Particular solutions in a convex heptagon

The vertices are A(0, 0), B(3, 0), C(7, 2), D(7, 3), E(4, 5), F(1, 5) and G(0, 3), anticlockwise. Enclose the lowest eigenvalues of the continuum −∇² with hard walls.

Bounds are rounded outwards (lower ones down, upper ones up), and the relative error ε is rounded up.

In polar coordinates about a corner, with θ = 0 on the next side and continuous across the polygon, write [ν] = J_ν(0.863r) sin νθ. If ν is a multiple of 180°/angle, this vanishes on both adjacent sides. The sum u of the terms below solves −∇²u = 0.863²u exactly, and is fitted to be small on the walls. Every fit starts from an accurate finite-element estimate of the level.

corner | angle | terms | r, θ at (2.5, 2.5) | value there
A | 90° | −2.39[2] − 0.03[4] | 3.536, 45.0° | −1.1627
B | 153.43° | 0.46[1.173] − 0.14[2.346] − 1.01[3.519] | 2.550, 74.7° | 0.3412
C | 116.57° | 0.51[1.544] + 5.68[3.088] | 4.528, 83.7° | −2.2167
D | 123.69° | 1.66[1.455] + 3.5[2.911] | 4.528, 40.0° | 1.6417
E | 146.31° | 0.83[1.230] + 1.87[2.461] + 0.32[3.691] | 2.915, 59.0° | 0.7583
F | 116.57° | 1.24[1.544] + 2.9[3.088] | 2.915, 57.5° | 0.6702
G | 153.43° | 1.09[1.173] + 1.63[2.346] − 4.52[3.519] | 2.550, 78.7° | 0.9643

side | u at its midpoint, corner by corner | proved bound on its size along the side
AB | −0.746 − 0.486 − 0.079 + 1.307 + 0.010 = 0.006 | 0.025
BC | −0.237 + 0.208 − 0.649 − 0.884 + 1.564 = 0.002 | 0.029
CD | 0.4476 − 0.1360 − 0.1586 − 0.8956 + 0.7509 = 0.0083 | 0.014
DE | 0.483 − 0.408 + 0.944 − 0.675 − 0.334 = 0.010 | 0.030
EF | −0.1948 + 0.2963 + 0.2297 + 0.7516 − 1.0777 = 0.0051 | 0.018
FG | −0.2684 + 0.1924 − 0.8873 + 0.2907 + 0.6762 = 0.0036 | 0.012
GA | −0.0342 − 0.7800 − 0.4204 + 0.5773 + 0.6556 = −0.0017 | 0.012

On the disc of radius 2.45 about (2.5, 2.5), the angular mean of u is 0.996 J₀(0.863r), whose square integrates to 0.996²π×2.45²(J₀² + J₁²), with J₀ = 0.158 and J₁ = 0.567 at the rim. So ‖u‖ ≥ 2.54. Then ε = (wall maximum)√area/‖u‖ ≤ 0.030√27/2.54 ≤ 0.062, and Moler–Payne puts a level between 0.863²/(1 ± ε), in [0.701, 0.794]. It is λ₁, since finite elements prove λ₂ ≥ 1.60. Longer sums, with the wavenumber refitted, give:

terms | relative error ε | lower | upper | time
24 | 0.0040 | 0.7463 | 0.7524 | 0.2 s
32 | 0.00012 | 0.74925 | 0.74944 | 0.3 s
40 | 1.5×10⁻⁵ | 0.749336 | 0.749359 | 0.4 s
48 | 2.7×10⁻⁶ | 0.7493456 | 0.7493498 | 0.4 s

With one corner left out and all 40 terms placed at the others, ε is 0.025 without B (ν = 1.173), 0.023 without E (ν = 1.230), 0.018 without G (ν = 1.173), 0.0073 without F (ν = 1.544), 0.0025 without D (ν = 1.455), 0.0019 without C (ν = 1.544) and 0.00013 without A (ν = 2).

Higher levels are enclosed in the same way, and numbered by finite-element bounds on their neighbours.

level | the one before ≤ | the next ≥ | ε, 48 terms | enclosure
2 | 0.750 | 2.08 | 2.4×10⁻⁵ | 1.613418 to 1.613496
3 | 1.62 | 2.77 | 6.2×10⁻⁶ | 2.102417 to 2.102444
4 | 2.11 | 3.26 | 3.6×10⁻⁵ | 2.81665 to 2.81686